Three strictly correlated electrons in a dot of 11 squares

In the continuous plane, the density ρ is constant on unit squares, listed with their lowest corners: A (2,0) 0.1, B (1,1) 0.15, C (2,1) 0.1, D (0,2) 0.2, E (1,2) 0.25, F (2,2) 0.2, G (3,2) 0.15, H (0,3) 0.3, J (1,3) 0.55, K (0,4) 0.3, L (1,4) 0.7. Pairs at distance d repel with w = 1/√(d² + 1). V is the least mean repulsion of any plan, a joint distribution of the 3 positions with density ρ.

Bounds on V are rounded outwards (lower ones down, upper ones up), and the constant κ is rounded up. Gaps come from the printed numbers.

With ∫rρ = (4.4, 9.9) and ∫r²ρ = 45.0000, the mean d² of a pair is at most (45.0000 − 117.37/3) ≈ 5.8767, which would need a fixed centre of mass. As w is falling and convex in d², V ≥ 1.144.

A plan on cell centres becomes a continuous one, with the same distances, when all particles slide together across their cells. This one gives V ≤ 1.396:
probability | cells | d² | repulsion, rounded
0.05 | AJK | 10, 20, 2 | 0.3015 + 0.2182 + 0.5774 = 1.0971
0.05 | AJL | 10, 17, 1 | 0.3015 + 0.2357 + 0.7071 = 1.2443
0.15 | BJL | 4, 9, 1 | 0.4472 + 0.3162 + 0.7071 = 1.4705
0.1 | CJK | 5, 13, 2 | 0.4082 + 0.2673 + 0.5774 = 1.2529
0.15 | DFL | 4, 5, 5 | 0.4472 + 0.4082 + 0.4082 = 1.2636
0.05 | DJL | 2, 5, 1 | 0.5774 + 0.4082 + 0.7071 = 1.6927
0.25 | EHL | 2, 4, 2 | 0.5774 + 0.4472 + 0.5774 = 1.6020
0.05 | FHL | 5, 5, 2 | 0.4082 + 0.4082 + 0.5774 = 1.3938
0.15 | GJK | 5, 13, 2 | 0.4082 + 0.2673 + 0.5774 = 1.2529

For a lower bound, take any plan and round each coordinate up or down at random, independently and without bias, to a mesh of spacing h. That adds a variance of h²/6 on average, so if w″ ≤ κ the repulsion rises by at most κh²/6 for each pair and axis, or κh² in all. Here w″ peaks at d² = 1.5, and κ = 0.203 suffices. Whatever the plan, each cell's weight goes equally to its corners, giving node occupations m. So for any potential u on the nodes, the rounded plan costs at least the mesh bound, Σmu + min(repulsion − Σu), minimized over all their configurations. For h = 1, with an optimal u rounded:
y = 0, x = 2, 3: m = 0.025, 0.025; u = 0.032, 0
y = 1, x = 1, 2, 3: m = 0.0375, 0.0875, 0.05; u = 0.205, 0.218, 0.156
y = 2, x = 0, 1, 2, 3, 4: m = 0.05, 0.15, 0.175, 0.1125, 0.0375; u = 0.297, 0.44, 0.415, 0.28, 0.124
y = 3, x = 0, 1, 2, 3, 4: m = 0.125, 0.325, 0.25, 0.0875, 0.0375; u = 0.476, 0.715, 0.661, 0.385, 0.173
y = 4, x = 0, 1, 2: m = 0.15, 0.4625, 0.3125; u = 0.501, 0.795, 0.67
y = 5, x = 0, 1, 2: m = 0.075, 0.25, 0.175; u = 0.367, 0.486, 0.45
Rounded down, Σmu is 1.6022 and the minimum is −0.3593, with particles at (0, 3), (2, 3) and (1, 5).

Finer meshes, with upper bounds from sliding plans across cells of side h (the best of which stands for V in gap/V), give
h | nodes | mesh bound | κh², rounded up | V ≥ | V ≤ | gap/V | time
1 | 21 | 1.242 | 0.203 | 1.039 | 1.396 | 27% | 0.02 s
1/2 | 63 | 1.289 | 0.051 | 1.238 | 1.329 | 6.9% | 0.05 s
1/3 | 127 | 1.299 | 0.023 | 1.276 | 1.317 | 3.1% | 0.2 s
1/4 | 213 | 1.3026 | 0.0127 | 1.2899 | 1.3130 | 1.8% | 1 s
1/6 | 451 | 1.3054 | 0.0057 | 1.2997 | 1.3099 | 0.78% | 7 s

Averages over the finest plan (uncertified):
one electron in | the others' centre | nearest neighbour
A, around (2.5, 0.5) | (1.3, 3.8) | 2.9
B, around (1.5, 1.5) | (1.3, 4.1) | 2.2
C, around (2.5, 1.5) | (1.3, 4.1) | 2.4
D, around (0.5, 2.5) | (1.8, 3.7) | 1.7
E, around (1.5, 2.5) | (1.3, 4.1) | 1.7
F, around (2.5, 2.5) | (0.9, 3.8) | 2.0
G, around (3.5, 2.5) | (1.1, 3.6) | 2.5
H, around (0.5, 3.5) | (2.0, 3.4) | 1.6
J, around (1.5, 3.5) | (1.4, 3.1) | 1.5
K, around (0.5, 4.5) | (1.6, 2.7) | 1.5
L, around (1.5, 4.5) | (1.6, 2.8) | 1.5